Bounds without integrals for a linear rotor in an axial field

(a) A linear rotor has H = L² + V with V = −cos θ + 4 cos²θ, in units of its rotational constant. E₀ is its lowest energy. Enclose E₀ between the extremes of local energies.
(b) As in (a), with V = −2 cos θ + 4 cos²θ.
(c) As in (a), with V = −16 cos θ + 4 cos²θ.

Bounds are rounded outwards (lower ones down, upper ones up). Gaps and percentages come from the rounded numbers as printed.

(a) The ground state has no node, so work among functions of θ alone. Here ∇²ψ = ψ″ + ψ′ cot θ, with weight sin θ. With c = cos θ ∈ [−1, 1], V = 4c² − c.

The positive function φ = exp(−∫W dθ) has the local energy U = Hφ/φ = V + div W − W², where div W = W′ + W cot θ. Barta's inequality gives E₀ ≥ inf U. If φ has finite energy, its energy is an average of U, so E₀ ≤ sup U too.

With W = ac sin θ, U = a²c⁴ + (−a² + 3a + 4)c² − c − a, and inf U is largest near a = −0.856. For W = −c sin θ,
  div W = 1 − 3c² and W² = c² − c⁴
  U = c⁴ − c + 1
  U − 21/40 = c⁴ − c + 19/40 = (c² − 2/5)² + (4/5)(c − 5/8)² + 1/400 ≥ 0
so E₀ ≥ 21/40 > 0.52.

The same form can make sup U small instead. For W = −(8c/5) sin θ,
  div W = 8/5 − 24c²/5 and W² = 64c²/25 − 64c⁴/25
  U = 64c⁴/25 − 84c²/25 − c + 8/5
  9/5 − U = −64c⁴/25 + 84c²/25 + c + 1/5 = (c + 1)[(c + 1/8)²(16/5 − 64c/25) + (c/25 + 3/20)] ≥ 0
so E₀ ≤ 9/5 = 1.8. Here φ is smooth and bounded.

With W = (bc + a) sin θ, U = b²c⁴ + 2abc³ + (a² − b² + 3b + 4)c² + (−2ab + 2a − 1)c − a² − b, and inf U is largest near a = 0.266 and b = −1.09. For W = (4/15 − 16c/15) sin θ,
  div W = −16c²/5 + 8c/15 + 16/15 and W² = −256c⁴/225 + 128c³/225 + 16c²/15 − 128c/225 + 16/225
  U = 256c⁴/225 − 128c³/225 − 4c²/15 + 23c/225 + 224/225
  U − 24/25 = (256/225)(c² − c/4 − 1/6)² + (28/675)(c + 5/56)² + 821/226800 ≥ 0
so E₀ ≥ 24/25 = 0.96.

The same form can make sup U small instead. For W = (1/2 − 4c/3) sin θ,
  div W = −4c² + c + 4/3 and W² = −16c⁴/9 + 4c³/3 + 55c²/36 − 4c/3 + 1/4
  U = 16c⁴/9 − 4c³/3 − 55c²/36 + 4c/3 + 13/12
  4/3 − U = −16c⁴/9 + 4c³/3 + 55c²/36 − 4c/3 + 1/4 = (16/9)(c + 1)(1 − c)(c − 3/8)² ≥ 0
so E₀ ≤ 4/3 < 1.34. Here φ is smooth and bounded.

So 0.96 ≤ E₀ ≤ 1.34, a gap of 34% of the zero-point energy (1.12). Numerically (uncertified) E₀ ≈ 1.053. On the same scale the lower bounds 0.52 and 0.96 miss it by 48% and 8.3%, and the upper bounds 1.80 and 1.34 by 67% and 26%.

(b) With c = cos θ ∈ [−1, 1], V = 4c² − 2c.

With W = ac sin θ, U = a²c⁴ + (−a² + 3a + 4)c² − 2c − a, and inf U is largest near a = −0.613. For W = −(c/2) sin θ,
  div W = 1/2 − 3c²/2 and W² = c²/4 − c⁴/4
  U = c⁴/4 + 9c²/4 − 2c + 1/2
  U = 2(c − 1/2)² + c⁴/4 + c²/4 ≥ 0
so E₀ ≥ 0.

With W = (bc + a) sin θ, U = b²c⁴ + 2abc³ + (a² − b² + 3b + 4)c² + (−2ab + 2a − 2)c − a² − b, and inf U is largest near a = 0.521 and b = −1.06. For W = (13/25 − 26c/25) sin θ,
  div W = −78c²/25 + 26c/25 + 26/25 and W² = −676c⁴/625 + 676c³/625 + 507c²/625 − 676c/625 + 169/625
  U = 676c⁴/625 − 676c³/625 + 43c²/625 + 76c/625 + 481/625
  U − 3/4 = (676/625)(c² − c/2 − 1/8)² + (43/625)(c − 17/172)² + 109/53750 ≥ 0
so E₀ ≥ 3/4 = 0.75.

The same form can make sup U small instead. For W = (1 − 3c/2) sin θ,
  div W = −9c²/2 + 2c + 3/2 and W² = −9c⁴/4 + 3c³ + 5c²/4 − 3c + 1
  U = 9c⁴/4 − 3c³ − 7c²/4 + 3c + 1/2
  7/5 − U = −9c⁴/4 + 3c³ + 7c²/4 − 3c + 9/10 = (c − 1/2)²[(c + 1)(3 − 9c/4) + 1/16] + (43/320 − c/8) ≥ 0
so E₀ ≤ 7/5 = 1.4. Here φ is smooth and bounded.

So 0.75 ≤ E₀ ≤ 1.40, a gap of 60% of the zero-point energy (1.09). Numerically (uncertified) E₀ ≈ 0.839. On the same scale the lower bounds 0.00 and 0.75 miss it by 77% and 8.2%, and the upper by 51%.

(c) With c = cos θ ∈ [−1, 1], V = 4c² − 16c.

With W = (bc + a) sin θ, U = b²c⁴ + 2abc³ + (a² − b² + 3b + 4)c² + (−2ab + 2a − 16)c − a² − b, and inf U is largest near a = 2.80 and b = −0.886. For W = (11/4 − 5c/6) sin θ,
  div W = −5c²/2 + 11c/2 + 5/6 and W² = −25c⁴/36 + 55c³/12 − 989c²/144 − 55c/12 + 121/16
  U = 25c⁴/36 − 55c³/12 + 1205c²/144 − 71c/12 − 323/48
  U + 409/50 = (c − 7/10)²[(1 − c)(35/12 − 25c/36) + 19/432] + (5/432)(c − 1/10)² ≥ 0
so E₀ ≥ −409/50 = −8.18.

The same form can make sup U small instead. For W = (15/2 − 6c) sin θ,
  div W = −18c² + 15c + 6 and W² = −36c⁴ + 90c³ − 81c²/4 − 90c + 225/4
  U = 36c⁴ − 90c³ + 25c²/4 + 89c − 201/4
  −25/4 − U = −36c⁴ + 90c³ − 25c²/4 − 89c + 44 = (c − 4/5)²[(c + 1)(342/5 − 36c) + 23/100] + (9c/125 + 48/625) ≥ 0
so E₀ ≤ −25/4 = −6.25. Here φ is smooth and bounded.

So −8.18 ≤ E₀ ≤ −6.25, a gap of 50% of the zero-point energy (3.87). Numerically (uncertified) E₀ ≈ −8.126. On the same scale the lower bound misses it by 1.4%, and the upper by 48%.